A lower bound worked in full for phosphole (C₄H₅P), (4e, 4o)

The model geometry is Cs, with these bond lengths in Å: C1–C2, C3–C4 1.35; C1–C4 1.44; C2–P, C3–P 1.80; C1–H1, C4–H5 1.08; C2–H2, C3–H4 1.08; P–H3 1.40. Angles: C3–P–C2 89°, H3–P–C2 97°, H2–C2–P 123°, H1–C1–C2 124°. Dihedrals: C3–P–C2–C1 7°, H2–C2–P–C3 −179°, H1–C1–C2–P 176°, H3–P–C2–C1 about 104°. H is the Coulomb Hamiltonian of 4 electrons in the 4 natural orbitals of a ¹A′ CASSCF/cc-pVDZ solution, with 20 inner orbitals (13 a′, 7 a″) kept full.

Orbitals (Cs labels; main atomic weights):
1 (a′): π(C–C); C1/C4 2p 66%, C2/C3 2p 32%
2 (a″): π(C1–C2, C3–C4); C2/C3 2p 67%, C1/C4 2p 32%
3 (a′): π*(C1–C2, C3–C4); C2/C3 2p 61%, C1/C4 2p 33%
4 (a″): π*(C–C); C1/C4 2p 67%, C2/C3 2p 32%

With E_pq = Σ_σ a†_pσ a_qσ, and leaving out the constant energy of the nuclei and inner orbitals, H = Σ h_pq E_pq + ½ Σ (pq|rs)(E_pq E_rs − δ_qr E_ps). The integrals below, rounded to whole millihartrees (mEh), define this finite model, whose lower bounds say nothing about the continuum. Those not related to them by permutation symmetry are zero.
h₁₁ = −1372, h₂₂ = −1224, h₃₃ = −1030, h₄₄ = −951, h₁₃ = 69, h₂₄ = −38
(11|11) = 362, (22|22) = 339, (33|33) = 344, (44|44) = 384, (11|22) = 330, (11|33) = 333, (11|44) = 364, (22|33) = 335, (22|44) = 337, (33|44) = 346
(12|12) = 98, (13|13) = 73, (14|14) = 63, (23|23) = 74, (24|24) = 73, (34|34) = 108
(11|13) = −42, (11|24) = 38, (12|14) = 26, (12|23) = 45, (12|34) = −98, (13|22) = 10, (13|24) = −70, (13|33) = 2, (13|44) = −43, (14|23) = −43, (14|34) = −27, (22|24) = −10, (23|34) = −47, (24|33) = −9, (24|44) = 40

Enclose its lowest singlet energy E by a trial state and a certificate short enough to check.

Energy bounds are rounded outwards (lower ones down, upper ones up), and floors on eigenvalues and the certificate's constant are rounded down. Gaps come from the printed energies.

The determinant Φ with occupations |2200⟩ has E₀ = 2h₁₁ + 2h₂₂ + (11|11) + (22|22) + 4(11|22) − 2(12|12) = −3367. These orthogonal functions have its spin:
E₃₂²Φ/2, with coupling to Φ (23|23) = 74, lies −2h₂₂ + 2h₃₃ − (22|22) + (33|33) − 4(11|22) + 4(11|33) + 2(12|12) − 2(13|13) = 455 above it
E₃₁E₄₂Φ, with squared norm 4 and coupling to Φ 4(13|24) − 2(14|23) = −194
E₄₁²Φ/2, with coupling to Φ (14|14) = 63
E₃₁²Φ/2, with coupling to Φ (13|13) = 73
E₄₂²Φ/2, with coupling to Φ (24|24) = 73
On Φ and these, H − E₀ has the lower triangle [0; 74, 455; −194, 282, 3238; 63, 0, 282, 942; 73, 98, −84, 108, 734; 73, 108, −84, 98, 0, 797]. The coefficients 1, −0.17, 0.08, −0.07, −0.05, −0.05 give E ≤ −3367 − 41.8448/1.0644 ≤ −3406.31. Full CI, which is numerically exact, gives E ≤ −3421.274, so the correlation energy E₀ − E is 54.274 mEh.

On 4 electrons, H is a sum over pairs of K = (h + h′)/3 + v, where h and h′ act on the pair's two electrons and v is their repulsion. A singlet has on average 3 singlet and 3 triplet pairs. Each costs at least K's lowest eigenvalue for its spin (the D condition). The normalized pair 11 has 2×(−1372)/3 + 362 = −552.7, and 12 has (−1372 − 1224)/3 + 330 ± 98. Here are K's blocks, as rounded lower triangles, each with a floor on its eigenvalues that was proved by exact elimination.
Singlet 11, 13, 22, 24, 33, 44: [−552.7; −26.9, −394.7; 98.0, 63.6, −477.0; 36.8, −141.0, −32.1, −315.0; 73.0, 35.4, 74.0, −66.5, −342.7; 63.0, −38.2, 73.0, 38.7, 108.0, −250.0] ≥ −638.3
Singlet 12, 14, 23, 34: [−437.3; 51.3, −347.3; 78.0, −168.0, −342.3; −113.0, −47.0, −68.7, −206.3] ≥ −574.3
Triplet 12, 14, 23, 34: [−633.3; −0.7, −473.3; 12.0, −28.0, −490.3; −27.0, 7.0, −25.3, −422.3] ≥ −637.3
Triplet 13, 24: [−540.7; −55.0, −461.0] ≥ −568.8
So E ≥ −3×638.3 − 3×637.3 = −3826.8, a gap of 747% of the correlation energy.

Holes give the Q condition. The full shell has the Fock elements F₁₁ = −1372 + 362 + 2×330 − 98 + 2×333 − 73 + 2×364 − 63 = 810, F₂₂ = −1224 + 339 + 2×330 − 98 + 2×335 − 74 + 2×337 − 73 = 874, F₃₃ = −1030 + 344 + 2×333 − 73 + 2×335 − 74 + 2×346 − 108 = 1087, F₄₄ = −951 + 384 + 2×364 − 63 + 2×337 − 73 + 2×346 − 108 = 1283, F₁₃ = −55 and F₂₄ = 71, and the energy tr(h + F) = −523. Its 4 holes have −F for h and the same repulsion, and form 3 singlet and 3 triplet pairs.
Singlet 11, 13, 22, 24, 33, 44: [−178.0; −33.5, −226.3; 98.0, 63.6, −243.7; 36.8, −141.0, −47.6, −309.0; 73.0, 28.8, 74.0, −66.5, −380.7; 63.0, −38.2, 73.0, 23.1, 108.0, −471.3] ≥ −560.5
Singlet 12, 14, 23, 34: [−133.3; 40.3, −270.7; 73.3, −168.0, −244.7; −113.0, −51.7, −79.7, −336.0] ≥ −484.3
Triplet 12, 14, 23, 34: [−329.3; −11.7, −396.7; 16.7, −28.0, −392.7; −27.0, 2.3, −14.3, −552.0] ≥ −556.2
Triplet 13, 24: [−372.3; −55.0, −455.0] ≥ −482.5
So E ≥ −523 − 3×560.5 − 3×556.2 = −3873.1, a gap of 832%.

Subtracting squares first does better. Let γ_pq = ⟨E_pq⟩ and Γ_pq,rs = Σ_στ ⟨a†_pσ a†_qτ a_sτ a_rσ⟩ = Γ_qp,sr = Γ_rs,pq in a real state, so that ⟨H⟩ = Σ h_pq γ_pq + ½ Σ (pr|qs) Γ_pq,rs. ‖B‖² is ⟨B†B⟩ summed over any spin components, P†_pq = a†_p↑a†_q↓ + a†_q↑a†_p↓ (one term if p = q), and σ_pq = a†_p σ a_q with Pauli's matrices.
s₁ = ‖P†₁₂ + 0.43P†₂₃ − 0.19P†₃₄‖² = 2.442 − γ₁₁ − 1.1849γ₂₂ − 0.221γ₃₃ − 0.0361γ₄₄ − 0.86γ₁₃ + 0.1634γ₂₄ + Γ₁₂,₁₂ + Γ₁₂,₂₁ + 0.1849Γ₂₃,₂₃ + 0.1849Γ₂₃,₃₂ + 0.0361Γ₃₄,₃₄ + 0.0361Γ₃₄,₄₃ + 0.86Γ₁₂,₂₃ + 0.86Γ₁₂,₃₂ − 0.38Γ₁₂,₃₄ − 0.38Γ₁₂,₄₃ − 0.1634Γ₂₃,₃₄ − 0.1634Γ₂₃,₄₃
s₂ = ‖P†₂₂ + 0.81P†₁₁ + 0.28P†₃₃ + 0.16P†₄₄‖² = 1.7601 − 0.6561γ₁₁ − γ₂₂ − 0.0784γ₃₃ − 0.0256γ₄₄ + 0.32805Γ₁₁,₁₁ + 0.5Γ₂₂,₂₂ + 0.0392Γ₃₃,₃₃ + 0.0128Γ₄₄,₄₄ + 0.81Γ₁₁,₂₂ + 0.2268Γ₁₁,₃₃ + 0.1296Γ₁₁,₄₄ + 0.28Γ₂₂,₃₃ + 0.16Γ₂₂,₄₄ + 0.0448Γ₃₃,₄₄
s₃ = ‖P†₁₃ + 0.88P†₂₂ − 0.65P†₂₄ − 0.5P†₁₁‖² = 3.8694 − 1.25γ₁₁ − 1.1969γ₂₂ − γ₃₃ − 0.4225γ₄₄ + γ₁₃ + 1.144γ₂₄ + 0.125Γ₁₁,₁₁ + Γ₁₃,₁₃ + Γ₁₃,₃₁ + 0.3872Γ₂₂,₂₂ + 0.4225Γ₂₄,₂₄ + 0.4225Γ₂₄,₄₂ − Γ₁₁,₁₃ − 0.44Γ₁₁,₂₂ + 0.65Γ₁₁,₂₄ + 1.76Γ₁₃,₂₂ − 1.3Γ₁₃,₂₄ − 1.3Γ₁₃,₄₂ − 1.144Γ₂₂,₂₄
s₄ = ‖P†₁₄ + 0.3P†₁₂ − 0.05P†₃₄‖² = 2.185 − 1.09γ₁₁ − 0.09γ₂₂ − 0.0025γ₃₃ − 1.0025γ₄₄ + 0.1γ₁₃ − 0.6γ₂₄ + 0.09Γ₁₂,₁₂ + 0.09Γ₁₂,₂₁ + Γ₁₄,₁₄ + Γ₁₄,₄₁ + 0.0025Γ₃₄,₃₄ + 0.0025Γ₃₄,₄₃ + 0.6Γ₁₂,₁₄ − 0.03Γ₁₂,₃₄ + 0.6Γ₁₂,₄₁ − 0.03Γ₁₂,₄₃ − 0.1Γ₁₄,₃₄ − 0.1Γ₁₄,₄₃
s₅ = ‖E₂₄ − 0.52E₁₃ − 0.26E₃₁ + 0.17E₄₂‖² = 0.0676γ₁₁ + 0.0289γ₂₂ + 0.2704γ₃₃ + γ₄₄ + 0.338Γ₁₃,₃₁ + 1.0289Γ₂₄,₄₂ + 0.2704Γ₁₁,₃₃ − 0.6968Γ₁₂,₃₄ − 1.1284Γ₁₄,₃₂ + 0.34Γ₂₂,₄₄
s₆ = ‖σ₁₄ − 0.23σ₂₁ + 0.13σ₃₂ − 0.09σ₄₁‖² = 0.183γ₁₁ + 0.0507γ₂₂ + 3γ₄₄ − 0.1058Γ₁₂,₁₂ − 0.0529Γ₁₂,₂₁ − 2.0162Γ₁₄,₁₄ − 1.0081Γ₁₄,₄₁ − 0.0338Γ₂₃,₂₃ − 0.0169Γ₂₃,₃₂ + 1.38Γ₁₁,₂₄ + 0.54Γ₁₁,₄₄ − 0.0828Γ₁₂,₁₄ − 0.52Γ₁₂,₃₄ − 0.0414Γ₁₂,₄₁ − 0.26Γ₁₂,₄₃ + 0.1794Γ₁₃,₂₂ + 0.0468Γ₁₃,₂₄ + 0.0234Γ₁₃,₄₂
s₇ = ‖E₂₃ + 0.77E₁₂ − 0.4E₄₃ + 0.19E₃₂‖² = 0.629γ₂₂ + 1.16γ₃₃ + 0.5929Γ₁₂,₂₁ + 1.0361Γ₂₃,₃₂ + 0.16Γ₃₄,₄₃ + 0.2926Γ₁₂,₂₃ + 1.54Γ₁₃,₂₂ − 0.616Γ₁₃,₂₄ + 0.38Γ₂₂,₃₃ − 0.8Γ₂₃,₃₄ − 0.152Γ₂₄,₃₃
s₈ = ‖P†₁₃ − 0.61P†₂₂ + 0.54P†₁₁ + 0.29P†₂₄‖² = 2.8319 − 1.2916γ₁₁ − 0.4562γ₂₂ − γ₃₃ − 0.0841γ₄₄ − 1.08γ₁₃ + 0.3538γ₂₄ + 0.1458Γ₁₁,₁₁ + Γ₁₃,₁₃ + Γ₁₃,₃₁ + 0.18605Γ₂₂,₂₂ + 0.0841Γ₂₄,₂₄ + 0.0841Γ₂₄,₄₂ + 1.08Γ₁₁,₁₃ − 0.3294Γ₁₁,₂₂ + 0.3132Γ₁₁,₂₄ − 1.22Γ₁₃,₂₂ + 0.58Γ₁₃,₂₄ + 0.58Γ₁₃,₄₂ − 0.3538Γ₂₂,₂₄

In ⟨H⟩ − 89.8s₁ − 129.9s₂ − 29s₃ − 71.8s₄ − 65s₅ − 25.8s₆ − 20s₇ − 4s₈, these coefficients change:
constant: −2.442×89.8 − 1.7601×129.9 − 3.8694×29 − 2.185×71.8 − 2.8319×4 ≥ −728.36
γ₁₁: −1372 + 89.8 + 0.6561×129.9 + 1.25×29 + 1.09×71.8 − 0.0676×65 − 0.183×25.8 + 1.2916×4 ≈ −1086.41
γ₂₂: −1224 + 1.1849×89.8 + 129.9 + 1.1969×29 + 0.09×71.8 − 0.0289×65 − 0.0507×25.8 − 0.629×20 + 0.4562×4 ≈ −960.47
γ₃₃: −1030 + 0.221×89.8 + 0.0784×129.9 + 29 + 0.0025×71.8 − 0.2704×65 − 1.16×20 + 4 ≈ −1007.57
γ₄₄: −951 + 0.0361×89.8 + 0.0256×129.9 + 0.4225×29 + 1.0025×71.8 − 65 − 3×25.8 + 0.0841×4 ≈ −1002.26
γ₁₃: 138 + 0.86×89.8 − 29 − 0.1×71.8 + 1.08×4 ≈ 183.37
γ₂₄: −76 − 0.1634×89.8 − 1.144×29 + 0.6×71.8 − 0.3538×4 ≈ −82.18
Γ₁₁,₁₁: 181 − 0.32805×129.9 − 0.125×29 − 0.1458×4 ≈ 134.18
Γ₁₂,₁₂: 330 − 89.8 − 0.09×71.8 + 0.1058×25.8 ≈ 236.47
Γ₁₂,₂₁: 98 − 89.8 − 0.09×71.8 + 0.0529×25.8 − 0.5929×20 ≈ −8.76
Γ₁₃,₁₃: 333 − 29 − 4 = 300
Γ₁₃,₃₁: 73 − 29 − 0.338×65 − 4 = 18.03
Γ₁₄,₁₄: 364 − 71.8 + 2.0162×25.8 ≈ 344.22
Γ₁₄,₄₁: 63 − 71.8 + 1.0081×25.8 ≈ 17.21
Γ₂₂,₂₂: 169.5 − 0.5×129.9 − 0.3872×29 − 0.18605×4 ≈ 92.58
Γ₂₃,₂₃: 335 − 0.1849×89.8 + 0.0338×25.8 ≈ 319.27
Γ₂₃,₃₂: 74 − 0.1849×89.8 + 0.0169×25.8 − 1.0361×20 = 37.11
Γ₂₄,₂₄: 337 − 0.4225×29 − 0.0841×4 ≈ 324.41
Γ₂₄,₄₂: 73 − 0.4225×29 − 1.0289×65 − 0.0841×4 ≈ −6.47
Γ₃₃,₃₃: 172 − 0.0392×129.9 ≈ 166.91
Γ₃₄,₃₄: 346 − 0.0361×89.8 − 0.0025×71.8 ≈ 342.58
Γ₃₄,₄₃: 108 − 0.0361×89.8 − 0.0025×71.8 − 0.16×20 ≈ 101.38
Γ₄₄,₄₄: 192 − 0.0128×129.9 ≈ 190.34
Γ₁₁,₁₃: −84 + 29 − 1.08×4 = −59.32
Γ₁₁,₂₂: 98 − 0.81×129.9 + 0.44×29 + 0.3294×4 ≈ 6.86
Γ₁₁,₂₄: 52 − 0.65×29 − 1.38×25.8 − 0.3132×4 ≈ −3.71
Γ₁₁,₃₃: 73 − 0.2268×129.9 − 0.2704×65 ≈ 25.96
Γ₁₁,₄₄: 63 − 0.1296×129.9 − 0.54×25.8 ≈ 32.23
Γ₁₂,₁₄: 76 − 0.6×71.8 + 0.0828×25.8 ≈ 35.06
Γ₁₂,₂₃: 90 − 0.86×89.8 − 0.2926×20 = 6.92
Γ₁₂,₃₂: 20 − 0.86×89.8 ≈ −57.23
Γ₁₂,₃₄: −140 + 0.38×89.8 + 0.03×71.8 + 0.6968×65 + 0.52×25.8 ≈ −45.01
Γ₁₂,₄₁: 52 − 0.6×71.8 + 0.0414×25.8 ≈ 9.99
Γ₁₂,₄₃: −86 + 0.38×89.8 + 0.03×71.8 + 0.26×25.8 ≈ −43.01
Γ₁₃,₂₂: 90 − 1.76×29 − 0.1794×25.8 − 1.54×20 + 1.22×4 ≈ 8.41
Γ₁₃,₂₄: −196 + 1.3×29 − 0.0468×25.8 + 0.616×20 − 0.58×4 ≈ −149.51
Γ₁₃,₄₂: −86 + 1.3×29 − 0.0234×25.8 − 0.58×4 ≈ −51.22
Γ₁₄,₃₂: −140 + 1.1284×65 ≈ −66.65
Γ₁₄,₃₄: −86 + 0.1×71.8 = −78.82
Γ₁₄,₄₃: −54 + 0.1×71.8 = −46.82
Γ₂₂,₂₄: −20 + 1.144×29 + 0.3538×4 ≈ 14.59
Γ₂₂,₃₃: 74 − 0.28×129.9 − 0.38×20 ≈ 30.03
Γ₂₂,₄₄: 73 − 0.16×129.9 − 0.34×65 ≈ 30.12
Γ₂₃,₃₄: −94 + 0.1634×89.8 + 0.8×20 ≈ −63.33
Γ₂₃,₄₃: −18 + 0.1634×89.8 ≈ −3.33
Γ₂₄,₃₃: −94 + 0.152×20 = −90.96
Γ₃₃,₄₄: 108 − 0.0448×129.9 ≈ 102.18
Sharing each, unrounded, among its equal moments gives new integrals, and a new K.
Singlet 11, 13, 22, 24, 33, 44: [−455.92; 1.27, −379.96; 6.86, 5.95, −455.16; −2.62, −100.37, −9.05, −336.30; 25.96, 46.05, 30.03, −64.32, −337.90; 32.23, −38.18, 30.12, 37.20, 102.18, −287.50] ≥ −462.91
Singlet 12, 14, 23, 34: [−454.58; 8.82, −334.80; 5.41, −131.33, −299.63; −44.01, −32.26, −47.02, −225.99] ≥ −462.88
Triplet 12, 14, 23, 34: [−437.07; −1.16, −369.22; 1.51, −64.67, −373.85; −1.00, 14.56, −16.30, −428.74] ≥ −437.21
Triplet 13, 24: [−416.02; −49.14, −323.36] ≥ −437.24
So E ≥ −728.36 − 3×462.91 − 3×437.24 = −3428.81, a gap of 14%, and with the short trial state −3428.81 ≤ E ≤ −3406.31.

What each square buys, with the weights optimized afresh each time:
square | E ≥ with those up to it | E ≥ with all but it
s₁ | −3669 | −3578.3
s₂ | −3559.4 | −3612.9
s₃ | −3533.1 | −3462.4
s₄ | −3499.2 | −3494.8
s₅ | −3477.3 | −3485.2
s₆ | −3442.2 | −3463.1
s₇ | −3431.6 | −3442.2
s₈ | −3428.4 | −3431.6

A semidefinite program over all squares of aa, a†a† and a†a (DQG) certifies −3423.266 (a gap of 3.7%, in 0.06 s). Adding T1 and T2′, the sums of two squares of cubic operators whose three-electron terms cancel, gives −3421.275 (exact but for rounding).